The saturation field of the Hubbard model on the square bilayer

Spin-½ electrons move on an infinite two-dimensional lattice with sites A and B in each cell. Each cell's bonds, with the far end's cell offset in brackets, are of two types:
  α: A–A(1,0), B–B(1,0), A–A(0,1), B–B(0,1), with t = 1
  β (between the layers): A–B, with t = 0.5
Each site has five bonds.

  H = −Σ_bonds t T_ij + Σ_sites (U/2) q_i²,

with T_ij = Σ_σ (c†_iσ c_jσ + h.c.) and q_i = n_i − 1. Here U = 2. There is n = 1 electron per site. A field adds −ω times the total Sᶻ. What is the least ω = ω_c at which the state with all spins up is a ground state?

Bounds are rounded outwards (lower ones down, upper ones up), and Lanczos's values of Δ up. Percentages come from the printed bounds.

A lower bound on ω_c. The polarized state cannot hop, and is an eigenstate of H with energy 0 per site. If one flipped spin changes H by Δ, a dilute gas of them wins for ω < −Δ. Apply S⁻_A − S⁻_B, summed over the cells R with phase exp(ik·R) at k = (π, π). Lanczos's recursion from this state has the diagonal elements 0, 2, 2, 2, 2 and squared couplings 17, 384/17, 347/17, 7820/347. Two vectors give Δ = 1 − √(1 + 17) ≤ −3.2426, and further ones −4.8285, −5.6114 and −6.0967.
A larger basis has every configuration, up to translation, that H reaches in a few steps from a flip within one site. With 132 of them, the lowest Δ is about −0.414 at k = (0, 0), −2.089 at (0, π/2), −3.125 at (0, π), −2.693 at (π/3, π/3), −5.226 at (2π/3, 2π/3), −5.146 at (π, π/2) and −6.166 at (π, π). At k = (π, π) the proved bounds are:
steps | configurations | ω_c is at least
1 | 12 | 3.2426
2 | 36 | 4.8398
3 | 76 | 5.6940
4 | 132 | 6.1660
6 | 292 | 6.5919
9 | 652 | 6.8099
10 | 804 | 6.8448
The flip can also fall apart. A hole at k = (π, π) changes H by at most −3.5000, and a distant down electron at k = (0, 0) by at most −3.5000, so ω_c ≥ 7, which is better.

An upper bound. Spread the terms of one cell of H − ωSᶻ over equivalent places in a cluster operator h, or in several (I, II, …). The whole is then a positive sum of symmetric copies of these, so if all spins up is lowest in each, it is an exact ground state. The table has the least ω for which this was proved, with each type of term's total shared equally and with the shares optimized. In equal sharing, each of several clusters counts once for every symmetric copy that it has per cell. All sites are equivalent. Sites are named by position, so B10 is site B of cell (1,0).
row | sites | bonds | equal weights | optimized | excess over 7 | seconds
(a) | A00 A01; A00 B00 | 1α; 1β | 9.050 | 8.056 | 15% | <0.1
(b) | A00 B00 A01 | 1α 1β | 11.122 | 7.746 | 11% | <0.1
(c) | A00 B00 A01 B01 | 2α 2β | 7.662 | 7.662 | 9.5% | <0.1
(d) | A00 B00 A01 A10 | 2α 1β | 10.284 | 7.572 | 8.2% | 0.1
(e) | A00 B00 A01 A10 A11 | 4α 1β | 8.713 | 7.470 | 6.7% | 0.2
(f) | A00 A01 B01 A02 A11 | 3α 1β | 10.527 | 7.465 | 6.6% | 0.1
(g) | A00 B00 A01 B01 A10 A11 | 5α 2β | 8.360 | 7.404 | 5.8% | 0.7
(h) | A01 A10 A11 B11 A12 A21 | 4α 1β | 11.038 | 7.393 | 5.6% | 0.5
(i) | A00 B00 A01 B01 A10 B10 A11 | 6α 3β | 8.157 | 7.362 | 5.2% | 2
(j) | A01 A02 A10 A11 B11 A12 A21 | 6α 1β | 9.613 | 7.343 | 4.9% | 3

Row (a), with sites numbered from 1 as listed, has bonds α 12 in I and β 12 in II. At ω = 8.06, take
  h on I = −4 T_12 + 1.778(q_1² + q_2²)/2 − 14.328(Sᶻ_1 + Sᶻ_2)/2.
  h on II = −0.5 T_12 + 0.222(q_1² + q_2²)/2 − 1.792(Sᶻ_1 + Sᶻ_2)/2.
All spins up has −7.164 and −0.896. With Sᶻ lower by ½, 1, 3/2, … the lowest levels exceed that by about 0.47, 0.004, 7.64, 14.33 on I; 0.06, 0.0009, 0.96, 1.79 on II. So ω_c ≤ 8.06. The table's 8.056 has a separate certificate, not shown, with less rounded coefficients.

Row (b) has bonds α 13, β 12. At ω = 7.75, take
  h = −4 T_13 − 0.5 T_12 + 1.308 q_1² − 0.215 q_2² + 0.907 q_3² − 7.748 Sᶻ_1 − 0.756 Sᶻ_2 − 6.996 Sᶻ_3.
All spins up has −7.75. The levels exceed that by about 0.001, 0.003, 0.43, 1.11, 8.90, 15.50. So ω_c ≤ 7.75. The table's 7.746 has a separate certificate.

Row (e) has bonds α 13 14 35 45, β 12. At ω = 7.47, take
  h = −2.588(T_13 + T_14)/2 − 1.412(T_35 + T_45)/2 − 0.5 T_12 + 0.802 q_1² + 0.007 q_2² + 0.912(q_3² + q_4²)/2 + 0.279 q_5² − 5.123 Sᶻ_1 − 0.819 Sᶻ_2 − 6.651(Sᶻ_3 + Sᶻ_4)/2 − 2.347 Sᶻ_5.
All spins up has −7.47. The levels exceed that by about 0.08, 0.00009, 0.45, 0.87, 2.60, 4.00, 5.87, 7.25, 11.39, 14.94. So ω_c ≤ 7.47.

Row (g) has bonds α 13 15 24 36 56, β 12 34. At ω = 7.41, take
  h = −1.385 T_13 − 2.027(T_15 + T_36)/2 + 0.088 T_24 − 0.676 T_56 − 0.5(T_12 + T_34)/2 + 1.29(q_1² + q_3²)/2 − 0.006(q_2² + q_4²)/2 + 0.716(q_5² + q_6²)/2 − 8.755(Sᶻ_1 + Sᶻ_3)/2 − 0.436(Sᶻ_2 + Sᶻ_4)/2 − 5.629(Sᶻ_5 + Sᶻ_6)/2.
All spins up has −7.41. The levels exceed that by about 0.002, 0.002, 0.003, 0.008, 0.30, 0.57, 2.33, 3.76, 5.72, 7.32, 11.30, 14.82. So ω_c ≤ 7.41. The table's 7.404 has a separate certificate.

Row (j) is best, and equal weights reach only 7.662. Result: 7 ≤ ω_c ≤ 7.343. So no larger complex can lie more than 0.343 per flip below the best of the trial states. The upper bound comes from row (j), by a separate certificate that is not shown.